When does a Dirac level dive? Critical couplings of the softened Coulomb field 1/(r + 0.1)

In the continuum in three dimensions (ħ = c = 1, unit mass), the radial Dirac equations are G′ + κG/r = (1 + E − V)F and F′ − κF/r = (1 − E + V)G. Here V = −ζf, with f = 1/(r + 0.1). For κ = −1, 1 and −2, bound the ζ at which the lowest level reaches the lower continuum, E = −1. Errors are relative to that ζ.

Bounds are rounded outwards (lower ones down, upper ones up). Errors come from the printed numbers.

At E = −1, eliminating F leaves the form ∫[(G′ + κG/r)²/(ζf) + (2 − ζf)G²] dr, which is positive until the level dives. Completing the square with any y(r) gives ζ ≥ inf L, where L = (2 + y′ − 2κy/r)/((1 + y²)f). Setting the form to zero for a trial G, with averages in G², gives ζ ≤ (1 + √(1 + PK))/P, with P = ⟨f⟩ and K = ⟨(G′/G + κ/r)²/f⟩. From a simple start, and with coefficients from convex optimization, each step adds the term that does best and can be rounded and proved in interval arithmetic, with near ties going to the shorter formula. A few of the others, picked by rank, are compared with it, using unrounded and uncertified optima. The tables give L at a few radii, the lower bound's error, and the time to round and prove it. Errors are measured from the middle of a validated node count's interval.

Take κ = −1.
1. With y = 0.8, L = (2 + 1.6/r)/(1.64f) ≥ 1.78, tightest at r ≈ 0.28.
2. Adding ln(1 + 5r) removes 95% of the error. That gain would be 98% as large with r/(0.5 + r) and 50% with 1/(0.1 + r). With y = 0.17 + 0.622 ln(1 + 5r), y′ + 2y/r = 0.34/r + 1.244 ln(1 + 5r)/r + 3.11/(1 + 5r) and L ≥ 2.105, tightest at r ≈ 0.16 and 0.73.
3. Adding r/√(0.01 + r²) removes 74% of the error. That gain would be 95% as large with r/(0.04 + r²) and 35% with 1/(0.2 + r). With y = 0.045 + 0.606 ln(1 + 5r) + 0.132r/√(0.01 + r²), y′ + 2y/r = 0.09/r + 1.212 ln(1 + 5r)/r + 3.03/(1 + 5r) + 1.32(3 + 200r²)/(1 + 100r²)^(3/2) and L ≥ 2.1185, tightest at r ≈ 0.17 and 0.55.
4. Adding e^(−2r) removes 80% of the error. That gain would be 93% as large with r e^(−r) and 9.0% with r/√(0.0004 + r²). With y = −0.29 + 0.8014 ln(1 + 5r) + 0.1047r/√(0.01 + r²) + 0.3374e^(−2r), y′ + 2y/r = −0.58/r + 0.8014(2 ln(1 + 5r)/r + 5/(1 + 5r)) + 1.047(3 + 200r²)/(1 + 100r²)^(3/2) + 0.6748(1/r − 1)e^(−2r) and L ≥ 2.12226, tightest at r ≈ 0.21, 0.49 and 1.2.
A node count gives 2.123211 < ζ < 2.123212.
step | L(0.05) | L(0.15) | L(0.33) | L(0.69) | L(2) | error | time
1 | 3.11 | 1.93 | 1.80 | 2.08 | 3.59 | 16% | 8 ms
2 | 2.306 | 2.106 | 2.114 | 2.106 | 2.203 | 0.86% | 30 ms
3 | 2.1195 | 2.1187 | 2.1203 | 2.1202 | 2.243 | 0.22% | 90 ms
4 | 2.12398 | 2.12269 | 2.12238 | 2.12243 | 2.13040 | 0.045% | 0.2 s
G = r e^(−3.5r) has P ≈ 2.34084 and K = ⟨3.5²/f⟩ = 6.475, so ζ ≤ 2.145 (1.0%). G = r^(3/2) e^(−6√r) has P ≈ 2.25756 and K = ⟨(0.5/r − 3/√r)²/f⟩ = 1041/175 ≈ 5.94857, so ζ ≤ 2.1256 (0.11%).

Take κ = 1.
1. With y = −0.8, L = (2 + 1.6/r)/(1.64f) ≥ 1.78, tightest at r ≈ 0.28.
2. Adding 1/√r removes 91% of the error. That gain would be 95% as large with r/(0.2 + r). With y = 0.8 − 0.813/√r, y′ − 2y/r = −1.6/r + 2.0325/r^(3/2) and L ≥ 2.43, tightest at r ≈ 0.099 and 0.50.
3. Adding r/(0.25 + r²) removes 67% of the error. That gain would be 97% as large with r e^(−2r). With y = 1.3 − 0.936/√r − 0.27r/(0.25 + r²), y′ − 2y/r = −2.6/r + 2.34/r^(3/2) + 1.08(1 + 12r²)/(1 + 4r²)² and L ≥ 2.473, tightest at r ≈ 0.071 and 0.36.
A node count gives 2.49436 < ζ < 2.49437.
step | L(0.04) | L(0.13) | L(0.29) | L(0.61) | L(1) | error | time
1 | 3.59 | 2.01 | 1.79 | 2.00 | 2.41 | 29% | 9 ms
2 | 2.594 | 2.439 | 2.463 | 2.445 | 2.675 | 2.6% | 50 ms
3 | 2.539 | 2.503 | 2.480 | 2.491 | 2.477 | 0.86% | 0.1 s
G = r² e^(−4.9r) has P ≈ 1.88520 and K = ⟨(3/r − 4.9)²/f⟩ = 7.301, so ζ ≤ 2.569 (3.0%). G = r^(5/2) e^(−8.1√r) has P ≈ 1.80654 and K = ⟨(3.5/r − 4.05/√r)²/f⟩ ≈ 6.26844, so ζ ≤ 2.4969 (0.10%).

Take κ = −2.
1. With y = 0.8, L = (2 + 3.2/r)/(1.64f) ≥ 3.04, tightest at r ≈ 0.40.
2. Adding ln(1 + 5r) removes 97% of the error. That gain would be 96% as large with 1/(1 + r). With y = 0.18 + 0.5473 ln(1 + 5r), y′ + 4y/r = 0.72/r + 0.5473(4 ln(1 + 5r)/r + 5/(1 + 5r)) and L ≥ 3.3247, tightest at r ≈ 0.23 and 0.82.
3. Adding r e^(−5r) removes 71% of the error. That gain would be 95% as large with r/(0.04 + r²). With y = 0.11 + 0.5867 ln(1 + 5r) + 0.451r e^(−5r), y′ + 4y/r = 0.44/r + 0.5867(4 ln(1 + 5r)/r + 5/(1 + 5r)) + 2.255(1 − r)e^(−5r) and L ≥ 3.3306, tightest at r ≈ 0.16 and 0.58.
A node count gives 3.33305 < ζ < 3.33306.
step | L(0.1) | L(0.24) | L(0.45) | L(0.81) | L(2) | error | time
1 | 4.15 | 3.18 | 3.06 | 3.30 | 4.61 | 8.8% | 8 ms
2 | 3.4266 | 3.3248 | 3.3299 | 3.3247 | 3.4056 | 0.25% | 50 ms
3 | 3.3489 | 3.3329 | 3.3311 | 3.3309 | 3.3719 | 0.074% | 70 ms
G = r² e^(−4.8r) has P ≈ 1.85500 and K = ⟨4.8²/f⟩ = 14.304, so ζ ≤ 3.368 (1.0%). G = r^(5/2) e^(−8√r) has P ≈ 1.77199 and K = ⟨(0.5/r − 4/√r)²/f⟩ = 32272/2475 ≈ 13.0392, so ζ ≤ 3.3351 (0.061%).

The local and trial bounds alone prove that κ = −1 dives before κ = 1, and prove that κ = 1 dives before κ = −2.